Counting the bound states of the well (4 + r²)e^(−r)

In the continuum in three dimensions, H = −∇² + V(r) (ħ = 1, mass ½), with V(r) = −15(4 + r²)e^(−r). For E = 0, −5 and −10, limit the number N(ℓ) of levels below E with angular momentum ℓ, and the total Σ(2ℓ + 1)N(ℓ).

Limits and their constants are rounded outwards to the digits shown (lower ones down, upper ones up), before being turned into whole counts. The tables' limits and the percentages come from the printed numbers.

In t = ln r, N(ℓ) counts the levels of −d²/dt² − q below −λ², where λ = ℓ + ½ and q = r²(E − V). At E = 0, q = 15r²(4 + r²)e^(−r), which peaks at r ≈ 3.5. As q ≤ 90.17 ≤ 9.5², only ℓ ≤ 8 can count (Hardy). Each nodal interval needs its own share of ∫q₊^p dt, where q₊ = max(q, 0) (Bargmann for p = 1, otherwise Glaser–Martin–Grosse–Thirring):
∫q₊ dt = 150, times 1/2, gives N ≤ 75.00/λ
∫q₊² dt = 146475/16 ≈ 9154.7, times 3/16, gives N ≤ 1717/λ³
∫q₊⁴ dt ≈ 5.1248×10⁷, times 945/8192, gives N ≤ 5912000/λ⁷
∫√q₊ dt ≈ 23.840, times 2/π, gives N ≤ 15.18, as V is monotonic (Calogero–Cohn)
Solvable wells in t, with y ∝ r^b, give both limits. Morse's c + A(2y − y²) has ⌈(√A − √(λ² − c))/|b| − ½⌉ levels. Pöschl and Teller's c + Ay/(1 + y)² has ⌈(√(A + b²/4) − 2√(λ² − c))/b − ½⌉ levels. A negative count means none. Interval arithmetic proves:
(a) Aimed at ℓ = 6, y = √(r/3.5) allows q ≥ −254.83 + 340(2y − y²), so N ≥ ⌈36.378 − 2√(λ² + 254.83)⌉.
(b) Aimed at ℓ = 0, y = (r/4)^(5/4) allows q ≥ −2.39 + 83(2y − y²), so N ≥ ⌈6.788 − 4√(λ² + 2.39)/5⌉.
(c) Aimed at ℓ = 6, y = (r/3.3)³ allows q ≤ 25.16 + 280y/(1 + y)², so N ≤ ⌈5.101 − 2√(λ² − 25.16)/3⌉ for λ² > 25.16.
(d) Aimed at ℓ = 0, y = (r/2.9)² allows q ≤ 0.13 + 396y/(1 + y)², so N ≤ ⌈9.463 − √(λ² − 0.13)⌉.
The table has the three integral limits that depend on λ, which are to be rounded down, and the lettered ones, which are to be rounded up. Then come the range that all the limits prove, Calogero and Cohn's included, and the true N from a validated node count.
ℓ | p=1 | p=2 | p=4 | (a) | (b) | (c) | (d) | proved | N
0 | 150 | 13800 | 757000000 | 4.43 | 5.48 | none | 9.12 | 6–10 | 7
1 | 50.0 | 509 | 347000 | 4.31 | 5.06 | none | 8.01 | 6–9 | 7
2 | 30.0 | 110 | 9690 | 4.06 | 4.43 | none | 6.99 | 5–7 | 6
3 | 21.5 | 40.1 | 919 | 3.69 | 3.72 | none | 5.99 | 4–6 | 5
4 | 16.7 | 18.9 | 159 | 3.20 | 2.98 | none | 4.98 | 4–5 | 4
5 | 13.7 | 10.4 | 38.9 | 2.60 | 2.21 | 3.60 | 3.98 | 3–4 | 3
6 | 11.6 | 6.26 | 12.1 | 1.90 | 1.44 | 2.35 | 2.98 | 2–3 | 3
7 | 10.0 | 4.07 | 4.43 | 1.10 | 0.66 | 1.39 | 1.98 | 2 | 2
8 | 8.83 | 2.80 | 1.85 | 0.20 | −0.13 | 0.53 | 0.98 | 1 | 1
The total, 248, is bracketed by 6 + 18 + 25 + 28 + 36 + 33 + 26 + 30 + 17 = 219 and 10 + 27 + 35 + 42 + 45 + 44 + 39 + 30 + 17 = 289. For ℓ ≤ 8, Bargmann alone allows 1313, and all the integrals 640. Numerically, as λ rises from ½, N drops at λ ≈ 1.672, 2.954, 4.180, 5.378, 6.563, 7.744 and 8.922. These have Σλ ≈ 37.413 and Σλ³ ≈ 1716.3, which are 50% and 99.96% of their Lieb–Thirring limits, 75.00 and 1717.

At E = −5, q = 15r²(4 + r²)e^(−r) − 5r², which peaks at r ≈ 2.4 and vanishes at 4.16. As q ≤ 47.72 ≤ 7.5², only ℓ ≤ 6 can count. The integrals are about 65.647, 2139.24, 3372300 and 14.247, so N ≤ 32.83/λ, 401.2/λ³, 389100/λ⁷ and 9.07.
(a) Aimed at ℓ = 4, y = (r/2.4)^(5/4) allows q ≥ −8.39 + 55(2y − y²), so N ≥ ⌈5.432 − 4√(λ² + 8.39)/5⌉.
(b) Aimed at ℓ = 0, y = (r/2.4)^(3/2) allows q ≥ −0.46 + 47(2y − y²), so N ≥ ⌈4.070 − 2√(λ² + 0.46)/3⌉.
(c) Aimed at ℓ = 4, y = (r/2.2)³ allows q ≤ 10.3 + 160y/(1 + y)², so N ≤ ⌈3.746 − 2√(λ² − 10.3)/3⌉ for λ² > 10.3.
(d) Aimed at ℓ = 0, y = (r/2.1)² allows q ≤ 0.05 + 200y/(1 + y)², so N ≤ ⌈6.589 − √(λ² − 0.05)⌉.
ℓ | p=1 | p=2 | p=4 | (a) | (b) | (c) | (d) | proved | N
0 | 65.7 | 3210 | 49900000 | 3.08 | 3.50 | none | 6.15 | 4–7 | 4
1 | 21.9 | 119 | 22800 | 2.82 | 2.97 | none | 5.11 | 3–6 | 4
2 | 13.2 | 25.7 | 638 | 2.37 | 2.34 | none | 4.10 | 3–5 | 3
3 | 9.38 | 9.36 | 60.5 | 1.79 | 1.69 | 2.82 | 3.10 | 2–3 | 2
4 | 7.30 | 4.41 | 10.5 | 1.15 | 1.03 | 1.65 | 2.10 | 2 | 2
5 | 5.97 | 2.42 | 2.56 | 0.45 | 0.37 | 0.77 | 1.10 | 1 | 1
6 | 5.06 | 1.47 | 0.80 | −0.27 | −0.29 | −0.02 | 0.10 | 0 | 0
The total, 74, is bracketed by 4 + 9 + 15 + 14 + 18 + 11 = 71 and 7 + 18 + 25 + 21 + 18 + 11 = 100.

At E = −10, q = 15r²(4 + r²)e^(−r) − 10r², which peaks at r ≈ 1.8 and vanishes at 2.94. As q ≤ 25.77 ≤ 5.5², only ℓ ≤ 4 can count. The integrals are about 34.824, 614.78, 283430 and 10.272, so N ≤ 17.42/λ, 115.3/λ³, 32700/λ⁷ and 6.54.
(a) Aimed at ℓ = 0, y = (r/1.8)^(3/2) allows q ≥ −0.31 + 26(2y − y²), so N ≥ ⌈2.899 − 2√(λ² + 0.31)/3⌉.
(b) Aimed at ℓ = 3, y = (r/1.6)³ allows q ≤ 5.33 + 88y/(1 + y)², so N ≤ ⌈8/3 − 2√(λ² − 5.33)/3⌉ for λ² > 5.33.
(c) Aimed at ℓ = 0, y = r/1.8 allows q ≤ 26(2y − y²), so N ≤ ⌈4.600 − λ⌉.
ℓ | p=1 | p=2 | p=4 | (a) | (b) | (c) | proved | N
0 | 34.9 | 923 | 4190000 | 2.40 | none | 4.10 | 3–5 | 3
1 | 11.7 | 34.2 | 1920 | 1.83 | none | 3.10 | 2–4 | 2
2 | 6.97 | 7.38 | 53.6 | 1.19 | 2.03 | 2.10 | 2–3 | 2
3 | 4.98 | 2.69 | 5.09 | 0.53 | 0.92 | 1.10 | 1 | 1
4 | 3.88 | 1.27 | 0.88 | −0.13 | 0.10 | 0.10 | 0 | 0
The total, 26, is bracketed by 3 + 6 + 10 + 7 = 26 and 5 + 12 + 15 + 7 = 39.